Building the Kantorovich potential of four electrons on 10 sites of a triangular lattice

A finite lattice model has four electrons, at most one per site. Along two unit vectors at 60°, the sites are A (0,0), B (1,0), C (2,0), D (3,0), E (0,1), F (1,1), G (2,1), H (0,2), J (2,2), K (0,3):

  A B C D
   E F G
    H   J
     K

The Coulomb pair energy 120/r is rounded to w = 120, 69, 60, 45, 40, 35 at squared distances r² = 1, 3, 4, 7, 9, 12. The mean occupations are ρ = A 0.8, B 0.4, C 0.2, D 0.1, E 0.7, F 0.3, G 0.2, H 0.6, J 0.2, K 0.5. A plan is a mixture of configurations (lists of occupied sites) with these means, and V is the least mean repulsion of any plan. No quantum state with these occupations has less.

The pair energies are
    B   C   D   E   F   G   H   J   K
A 120  60  40 120  69  45  60  35  40
B     120  60 120 120  69  69  45  45
C         120  69 120 120  60  60  45
D              45  69 120  45  69  40
E                 120  60 120  45  60
F                     120 120  69  69
G                          69 120  60
H                              60 120
J                                  69

Given any potential u on the sites, call a configuration's repulsion minus its sum of u its net energy. If c is the lowest of the 210 net energies, averaging gives V ≥ c + Σ u_i ρ_i. Start from u = 0. The lowest configuration is ADJK, so V ≥ c = 40 + 35 + 40 + 69 + 40 + 69 = 293.

If every lowest configuration has at most k electrons in a set S, but ρ(S) > k, raising u on S by δ gains δ(ρ(S) − k), until a fuller configuration ties. Each step scans many sets for an S with a large gain. It lists the configurations that are lowest, then one that ties with them soonest and its present net energy. A site written twice counts double, and is raised by 2δ.
1. S = BEFGHK has ρ = 2.7 but gets 1 from ADJK. ADFK has 2 there, at 327, so δ = 34. Now u = (0, 34, 0, 0, 34, 34, 34, 34, 0, 34), c = 259, V ≥ 350.8.
2. S = ABEFH has ρ = 2.8 but gets at most 2 from ADFK, ADJK. ABHJ has 3 there, at 389 − 34 − 34 = 321, so δ = 62. Now u = (62, 96, 0, 0, 96, 96, 34, 96, 0, 34), c = 135, V ≥ 400.4.
3. S = CEH has ρ = 1.5 but gets at most 1 from ABHJ, ADFK. BDEH has 2 there, at 459 − 96 − 96 − 96 = 171, so δ = 36. Now u = (62, 96, 36, 0, 132, 96, 34, 132, 0, 34), c = 99, V ≥ 418.4.
4. S = ABCEF has ρ = 2.4 but gets 2 from ABHJ, BDEH, BEHJ. ACEH has 3 there, at 489 − 62 − 36 − 132 − 132 = 127, so δ = 28. Now u = (90, 124, 64, 0, 160, 124, 34, 132, 0, 34), c = 43, V ≥ 429.6.
5. S = ABEFHK has ρ = 3.3 but gets 3 from ABHJ, ACEH, BDEH, BEHJ. AEFK has 4 there, at 478 − 90 − 160 − 124 − 34 = 70, so δ = 27. Now u = (117, 151, 64, 0, 187, 151, 34, 159, 0, 61), c = −38, V ≥ 437.7.
6. S = G has ρ = 0.2 but gets none from ABHJ, ACEH, AEFK, BDEH, BEHJ. ABGH has 1 there, at 432 − 117 − 151 − 34 − 159 = −29, so δ = 9. Now u = (117, 151, 64, 0, 187, 151, 43, 159, 0, 61), c = −38, V ≥ 439.5.
7. S = CDFGHJK has ρ = 2.1 but gets 2 from ABGH, ABHJ, ACEH, AEFK, BDEH, BEHJ. ADFH has 3 there, at 403 − 117 − 151 − 159 = −24, so δ = 14. Now u = (117, 151, 78, 14, 187, 165, 57, 173, 14, 75), c = −66, V ≥ 440.9.
8. S = CDGJK has ρ = 1.2 but gets 1 from ABGH, ABHJ, ACEH, ADFH, AEFK, BDEH, BEHJ. ACEK has 2 there, at 394 − 117 − 78 − 187 − 75 = −63, so δ = 3. Now u = (117, 151, 81, 17, 187, 165, 60, 173, 17, 78), c = −69, V ≥ 441.5.
9. S = ADEGHJK has ρ = 3.1 but gets 3 from ABGH, ABHJ, ACEH, ACEK, ADFH, AEFK, BDEH, BEHJ. ADEH has 4 there, at 430 − 117 − 17 − 187 − 173 = −64, so δ = 5. Now u = (122, 151, 81, 22, 192, 165, 65, 178, 22, 83), c = −84, V ≥ 442.
10. S = HK has ρ = 1.1 but gets 1 from ABGH, ABHJ, ACEH, ACEK, ADEH, ADFH, AEFK, BDEH, BEHJ. ABHK has 2 there, at 454 − 122 − 151 − 178 − 83 = −80, so δ = 4. Now u = (122, 151, 81, 22, 192, 165, 65, 182, 22, 87), c = −88, V ≥ 442.4.
11. S = CDEFGGHHJKK has ρ = 4.1 but gets at most 4 from ABGH, ABHJ, ABHK, ACEH, ACEK, ADEH, ADFH, AEFK, BDEH, BEHJ. ACHK has 5 there, at 385 − 122 − 81 − 182 − 87 = −87, so δ = 1. Now u = (122, 151, 82, 23, 193, 166, 67, 184, 23, 89), c = −92, V ≥ 442.5.

The lowest configurations can now be mixed into ρ, and such a plan attains the bound:
probability | configuration | repulsion | sum of u
0.3 | AEFK | 120 + 69 + 40 + 120 + 60 + 69 = 478 | 570
0.2 | ABGH | 120 + 45 + 60 + 69 + 69 + 69 = 432 | 524
0.2 | BEHJ | 120 + 69 + 45 + 120 + 45 + 60 = 459 | 551
0.1 | ACEK | 60 + 120 + 40 + 69 + 45 + 60 = 394 | 486
0.1 | ACHK | 60 + 60 + 40 + 60 + 45 + 120 = 385 | 477
0.1 | ADEH | 40 + 120 + 60 + 45 + 45 + 120 = 430 | 522
Hence V = 0.3·478 + 0.2·432 + 0.2·459 + 0.1·394 + 0.1·385 + 0.1·430 = 442.5, which is 120.37 below the mean field, Σ_{i<j} w_ij ρ_i ρ_j = 562.87. Relative to that 120.37, the gap was 124% initially, 20% after step 3, 2.5% after step 6, 0.42% after step 9 and 0.083% after step 10.

Since c doesn't depend on ρ, the same u is a tangent bound for every other density:
charge moved | tangent bound | exact | an optimal plan
0.1 from J to E | 442.5 + 0.1·170 = 459.5 | 459.5 | 0.3 AEFK + 0.1 ABGH + 0.1 ABHK + 0.1 ACEH + 0.1 ACEK + 0.1 AEGH + 0.1 BDEH + 0.1 BEHJ
0.3 from H to G | 442.5 − 0.3·117 = 407.4 | 418.4 | 0.2 ABGH + 0.2 ACEK + 0.2 AEFJ + 0.2 BEGK + 0.1 ADFH + 0.1 AEGK
0.4 from E to C | 442.5 − 0.4·111 = 398.1 | 410 | 0.2 ACFH + 0.1 ABGH + 0.1 ABHJ + 0.1 ACEK + 0.1 ACFK + 0.1 ACHJ + 0.1 ACHK + 0.1 BDEK + 0.1 BEGK
0.6 from A to C | 442.5 − 0.6·40 = 418.5 | 448.8 | 0.2 CEFK + 0.2 CEHJ + 0.1 ACFH + 0.1 ACGH + 0.1 BCEK + 0.1 BCHK + 0.1 BDEH + 0.1 BEGK